Contact forces on a line: energy bounds for AAAAABB with masses 1 : 2

Particles on a continuous line, at zero total momentum, have H = Σpᵢ²/2mᵢ − Σgᵢⱼ δ(xᵢ − xⱼ), with ħ = 1, masses m_A = 1 and m_B = 2, and couplings g_AA = 1, g_AB = 2 and g_BB = 1. Like particles are bosons. Bound the bottom E of the spectrum of AAAAABB, and test its stability.

Bounds given as decimals are rounded outwards (lower ones down, upper ones up), and decimal values of ε down. Percentages come from the printed numbers.

Pairs. If the kinetic energy is shared out as Σaᵢⱼpᵢⱼ², with pᵢⱼ conjugate to xᵢ − xⱼ, each attractive pair contributes at least −g²/4a. With μ the reduced mass, the naive a = 1/(12μ) drops the pairs' overall motion, and Hall and Post's a = (mᵢ + mⱼ)/(2μΣm) does not. Their optimized version also mixes spectators' momenta into each pᵢⱼ (particles are numbered alphabetically). Percentages are gaps to the best upper bound, relative to its size.
The attractive pairs AA, AB and BB get a = (1/6, 1/8, 1/12) and E ≥ 10 × (−3/2) + 10 × (−8) − 3 = −98 (153%), or a = (2/9, 1/4, 2/9) and E ≥ 10 × (−9/8) + 10 × (−4) − 9/8 = −419/8 (35%). With p₁₂ = (p₁ − p₂)/2, p₁₆ = (p₁ − p₆)/2 − (3/16)(p₂ + p₃ + p₄ + p₅) − (7/48)p₇ and p₆₇ = (p₆ − p₇)/2, the shares can be a = (0.17155, 0.30208, 0.12108), rounded down, and E ≥ −49.75 (28%).

Orderings. Cut space into the orderings of the particles, and split each contact's g into shares y and y′ for the two orderings that meet there. In one ordering, give the particles numbers u that step up by y from left to right. Completing the squares |∂ᵢΨ + 2mᵢuᵢΨ|², with Σmu shifted to 0, absorbs those shares and leaves the energy ε = −2[Σmu² − (Σmu)²/Σm], so E ≥ min ε. One choice is y = g/2. Another is Barta's, 2mᵢuᵢ = −∂ᵢ ln ψ for ψ = exp(−Σκᵢⱼ|xᵢ − xⱼ|) with κ = μg, and then ε is ψ's local energy. Mirror images are counted together.
Here κ = 1/2 (AA), 4/3 (AB) and 1 (BB).
ordering | ε for y = g/2 | 2mu from ψ | its ε
AAAAABB | −28 | −14/3, −11/3, −8/3, −5/3, −2/3, 17/3, 23/3 | −91/2
AAAABAB | −397/9 | −14/3, −11/3, −8/3, −5/3, 3, 2, 23/3 | −83/2
AAAABBA | −28 | −14/3, −11/3, −8/3, −5/3, 3, 5, 14/3 | −755/18
AAABAAB | −44 | −14/3, −11/3, −8/3, 1/3, 1, 2, 23/3 | −691/18
AAABABA | −430/9 | −14/3, −11/3, −8/3, 1/3, 1, 5, 14/3 | −233/6
AAABBAA | −28 | −14/3, −11/3, −8/3, 1/3, 7/3, 11/3, 14/3 | −241/6
AABAAAB | −385/9 | −14/3, −11/3, −7/3, 0, 1, 2, 23/3 | −217/6
AABAABA | −418/9 | −14/3, −11/3, −7/3, 0, 1, 5, 14/3 | −659/18
AABABAA | −49 | −14/3, −11/3, −7/3, 0, 7/3, 11/3, 14/3 | −683/18
ABAAAAB | −364/9 | −14/3, −5, −1, 0, 1, 2, 23/3 | −209/6
ABAAABA | −44 | −14/3, −5, −1, 0, 1, 5, 14/3 | −635/18
BAAAAAB | −37 | −23/3, −2, −1, 0, 1, 2, 23/3 | −619/18
Halving is limited by AABABAA, where u = (0, 1/2, 3/2, 5/2, 7/2, 9/2, 5) and E ≥ −2[323/4 − (45/2)²/9] = −49 (26%). Barta's choice is limited by AAAAABB, and gives E ≥ −91/2 (17%).

Best shares. Maximizing min ε, with y + y′ ≥ g at each contact, is a convex problem, whose solution is rounded here. The last column compares its multipliers with the orderings' probabilities in the best one-term trial state, each rounded so that they add up to 1.
ordering | y | ε | probability
AAAAABB | 0.5, 0.5, 0.5, 0.5, 1.487, 0.5 | −38.80 | 0.058 / 0.052
AAAABAB | 0.5, 0.5, 0.5, 1.322, 0.513, 0.828 | −38.81 | 0.071 / 0.068
AAAABBA | 0.5, 0.5, 0.5, 1.422, 0.5, 1.172 | −38.79 | 0.117 / 0.116
AAABAAB | 0.5, 0.5, 1.183, 0.678, 0.5, 0.903 | −38.81 | 0.077 / 0.075
AAABABA | 0.5, 0.5, 1.259, 0.578, 0.739, 1.097 | −38.80 | 0.128 / 0.127
AAABBAA | 0.5, 0.5, 1.345, 0.5, 1.261, 0.5 | −38.80 | 0.153 / 0.151
AABAAAB | 0.5, 1.058, 0.817, 0.5, 0.5, 0.959 | −38.79 | 0.073 / 0.075
AABAABA | 0.5, 1.119, 0.741, 0.5, 0.817, 1.041 | −38.81 | 0.123 / 0.127
AABABAA | 0.5, 1.183, 0.655, 0.655, 1.183, 0.5 | −38.82 | 0.075 / 0.075
ABAAAAB | 0.945, 0.942, 0.5, 0.5, 0.5, 1.007 | −38.82 | 0.058 / 0.063
ABAAABA | 0.993, 0.881, 0.5, 0.5, 0.881, 0.993 | −38.81 | 0.050 / 0.053
BAAAAAB | 1.055, 0.5, 0.5, 0.5, 0.5, 1.055 | −38.79 | 0.017 / 0.018
So E ≥ −38.82, and with six decimals in y, E ≥ −38.798 (0.090%, 0.1 s).

Upper bounds. The state exp(−Σ c × gap between neighbours) is continuous if each rate c depends only on the two groups that the gap separates, and an ordering then has weight Π1/c, as does its mirror image.
Barta's ψ has c = 14/3 (A|AAAABB), 23/3 (B|AAAAAB), 25/3 (AA|AAABB), 29/3 (AB|AAAAB), 40/3 (BB|AAAAA), 11 (AAA|AABB), 32/3 (AAB|AAAB) and 38/3 (ABB|AAAA), and the weighted mean of its ε gives E ≤ −38.67. Rates (4.6, 7.8, 8.3, 9.9, 13, 11, 11, 12) give −38.678, and a sum of six such terms gives −38.763 (6.4 s).

Result. The same method bounds the fragments, whose energies are the break-up thresholds. For the whole cluster, −38.798 ≤ E ≤ −38.763. The thresholds obey E(AAAABB) ≥ −26.750, E(AAAAAB) ≥ −18.712, E(AAABB) + E(AA) ≥ −17.378 and E(AAAAB) + E(AB) ≥ −13.395, and the rest are no lower than the last, so AAAAABB is stable by at least 12.